Partition function of an Ising spin glass on a preferential-attachment graph

Spins σ = ±1 on sites a to i have H = −ΣJσσ′ over 14 bonds.
J = 1: ac, be, bg, cd, ce, ei, gh
J = −1: ad, bc, bf, bi, dh, ef, fg
Bound ln Z at kT = 1.

Bounds are rounded outwards (lower ones down, upper ones up), and the gaps between them come from the printed numbers.

As a trial state, keep only the tree ad, bc, bg, dh, ef, ei, fg, gh. Correlations multiply along it, with t = tanh(1) = 0.7616, so the other bonds' J⟨σσ⟩ are: ac via dhgb, −t⁵; be via gf, t³; bf via g, t²; bi via gfe, −t⁴; cd via bgh, t⁴; ce via bgf, −t⁴. Gibbs–Bogoliubov adds (t² + t³ − t⁴ − t⁵)/T to 9 ln 2 + 8 ln cosh(1), so ln Z ≥ 10.137. Retuning the tree's correlations gives 10.511, with ei moving most, to 0.10.

If a random tree contains each bond with probability ρ, then H is the mean of tree models with couplings J/ρ, and convexity bounds ln Z from above. With the two trees
ac, ad, be, bg, ce, dh, ei, fg
ad, bc, bf, bg, bi, cd, ef, gh
equally likely, ln Z ≤ 9 ln 2 + 6 ln cosh(2) + 2 ln cosh(1) ≤ 15.056. Over all 593 spanning trees, ρ is the effective resistance: it runs from 226/593 on be to 437/593 on dh. That gives 14.968.

Any n sites can hold Σρ ≤ n − 1, and within that limit the best ρ evens out |J|/ρ. Taking the densest part each time, and then contracting it, gives the bonds among b, c, e, f, g, i, with Σ|J| = 9 for five tree bonds; then ac, ad, cd, dh, gh, with Σ|J| = 5 for three tree bonds. So ln Z ≤ 9 ln 2 + 5 ln cosh(9/5) + 3 ln cosh(5/3) ≤ 14.934, whatever the signs.

Splitting Z by the relative signs of some spins merges them into one, which feels the sum of their fields. Each line bounds one branch's ln Z with its own best ρ, after any constant ΣJσσ′/T among the merged spins.
b = e: field −2f + g; 1 + 8 ln 2 + 2 ln cosh(2) + 2 ln cosh(3/2) + 2 ln cosh(1) ≤ 11.774
b = −e: field −2c + g − 2i; −1 + 8 ln 2 + 2 ln cosh(2) + 4 ln cosh(3/2) + ln cosh(1) ≤ 11.051
b = e = f: field 0; −1 + 7 ln 2 + 2 ln cosh(3/2) + 2 ln cosh(1) ≤ 6.431
b = e = −f: field 2g; 3 + 7 ln 2 + ln cosh(2) + 2 ln cosh(3/2) + 2 ln cosh(1) ≤ 11.756
b = −e = f: field −2c − 2i; −1 + 7 ln 2 + 2 ln cosh(2) + 2 ln cosh(3/2) + 2 ln cosh(1) ≤ 9.081
b = −e = −f: field −2c + 2g − 2i; −1 + 7 ln 2 + 3 ln cosh(2) + 3 ln cosh(5/3) ≤ 10.853
b = e = f = i: field 0; −1 + 6 ln 2 + 2 ln cosh(3/2) + 2 ln cosh(1) ≤ 5.738
b = e = f = −i: field 0; −1 + 6 ln 2 + 2 ln cosh(3/2) + 2 ln cosh(1) ≤ 5.738
b = e = −f = i: field 2g; 3 + 6 ln 2 + ln cosh(2) + 2 ln cosh(3/2) + 2 ln cosh(1) ≤ 11.063
b = e = −f = −i: field 2g; 3 + 6 ln 2 + ln cosh(2) + 2 ln cosh(3/2) + 2 ln cosh(1) ≤ 11.063
b = −e = f = i: field −2c; −3 + 6 ln 2 + ln cosh(2) + 2 ln cosh(3/2) + 2 ln cosh(1) ≤ 5.063
b = −e = f = −i: field −2c; 1 + 6 ln 2 + ln cosh(2) + 2 ln cosh(3/2) + 2 ln cosh(1) ≤ 9.063
b = −e = −f = i: field −2c + 2g; −3 + 6 ln 2 + 2 ln cosh(2) + 3 ln cosh(5/3) ≤ 6.835
b = −e = −f = −i: field −2c + 2g; 1 + 6 ln 2 + 2 ln cosh(2) + 3 ln cosh(5/3) ≤ 10.835
The table sums Z over these branches and those of further splits, giving each its own retuned tree for the lower bound. The spins are picked greedily for the upper bound, in an untimed search. Gaps are relative to ln Z − 9 ln 2, which by enumeration is 4.846.
spins merged | ln Z ≥ | ln Z ≤ | gap | time
be | 10.868 | 12.170 | 27% | 0.06 s
bef | 10.879 | 12.148 | 26% | 0.1 s
befi | 10.879 | 12.148 | 26% | 0.2 s
befig | 10.886 | 12.173 | 27% | 0.4 s
befigd | 10.919 | 12.134 | 25% | 0.5 s

Of five rings of 3 bonds, acd, bce and bei are frustrated; of four rings of 4 bonds, bcef and bfei are frustrated. Enumeration gives the levels −8 (×16), −6 (×34), −4 (×52), −2 (×100), … and ln Z = 11.084. Bethe's choice ρ = 1 gives 12.311, which the bounds already show to be too high. At other temperatures, without branching, ln Z is bounded as follows.
T | tree ≥ | exact | reweighted ≤
4 | 6.51 | 6.65 | 6.99
2 | 7.43 | 7.77 | 8.98
1/2 | 18.15 | 18.81 | 28.71
1/4 | 34.08 | 34.77 | 56.70